Three electrons on a sphere

Three electrons move on a continuous sphere of radius R = 1 bohr. In units of R and ħ²/mR², and with angular momenta l, H = Σ½lᵢ² + ΣV over three pairs, with V = 1/r along the chord r. E is the lowest level of symmetry ²P°.

Bounds are rounded outwards (lower ones down, upper ones up). Gaps come from the printed numbers.

Shells l = 0, 1, 2, 3, … have energies 0, 1, 3, 6, … This symmetry first occurs in the configuration s²p, and has 1, 1, 2, 3, 1, 2, 3, … multiplets at kinetic energies 1, 3, 4, 7, 8, 9, 12, … So r ≤ 2 gives E ≥ 1 + 3 × 0.5 = 2.5.

In Legendre polynomials 1/r = ΣPₖ and r = 4/3 − (4/5)P₁ − (4/21)P₂ − … By exchange symmetry and angular momentum J, that state and the first of some other symmetries have these numbers of pairs.
pair | J | ⟨1/r⟩ = ⟨P₀⟩ + ⟨P₁⟩ + … | ⟨r⟩ | ²P° | ⁴Pᵉ | ²Pᵉ | ²Sᵉ
s², symmetric | 0 | 1 | 4/3 | 1 | 0 | 0 | 0
sp, antisymmetric | 1 | 1 − 1/3 = 2/3 | 8/5 | 3/2 | 2 | 1/2 | 3/2
sp, symmetric | 1 | 1 + 1/3 = 4/3 | 16/15 | 1/2 | 0 | 3/2 | 1/2
p², antisymmetric | 1 | 1 + 0 − 1/5 = 4/5 | 48/35 | 0 | 1 | 1 | 0
p², symmetric | 0 | 1 + 0 + 2/5 = 7/5 | 44/35 | 0 | 0 | 0 | 1
For ²P°, first order is 1 + 1 × (1.0000 + 1.0000 + 0.6667), so E ≤ 3.667. Bazley's V ≥ Π(ΠV⁻¹Π)⁻¹Π, with Π projecting on this configuration, puts 1/⟨r⟩ for ⟨1/r⟩, giving 1 + 1 × (0.7500 + 0.9375 + 0.4688) ≈ 3.156, but the untouched levels start at 3, so only that much is proved.

Projecting V + c on all products under a kinetic cut leaves the others above cut − 3c. For example 1/(V + 13.8) ≈ 0.0679 − 0.00387P₁ − 0.00337P₂ − 0.00299P₃ − … Against Rayleigh–Ritz there, relative to the Coulomb shift 2.44:
cut | multiplets | c | lower | upper | gap | time
4 | 2 | 0.1 | 3.250 | 3.576 | 13% | 10 ms
9 | 8 | 1.8 | 3.386 | 3.464 | 3.2% | 50 ms
16 | 18 | 4.1 | 3.409 | 3.449 | 1.6% | 0.12 s
27 | 38 | 7.8 | 3.420 | 3.443 | 0.94% | 0.43 s
45 | 82 | 13.8 | 3.426 | 3.441 | 0.61% | 2.3 s
At the last cut c = 0 would give 3.410. Altogether 3.426 ≤ E ≤ 3.441. In the trial state's main configurations, the projected (and trial) state has weight 0.950 (0.945) in s²p, 0.027 (0.029) in p³, 0.019 (0.021) in spd, 0.002 (0.003) in pd² and 0.001 (0.001) in sdf, and its pairs average P₁ ≈ −0.203 (−0.205), P₂ ≈ −0.026 (−0.028) and P₃ ≈ −0.003 (−0.003).

The same method encloses those other symmetries' lowest levels.
symmetry | first in | first order | lowest level | against E
⁴Pᵉ | sp² | 2 + 1 × (1.3333 + 0.8000) ≈ 4.133 | [4.10311, 4.10353] | 0.66211 to 0.67753 above
²Pᵉ | sp² | 2 + 1 × (0.3333 + 2.0000 + 0.8000) ≈ 5.133 | [4.807, 4.841] | 1.366 to 1.415 above
²Sᵉ | sp² | 2 + 1 × (1.0000 + 0.6667 + 1.4000) ≈ 5.067 | [4.773, 4.825] | 1.332 to 1.399 above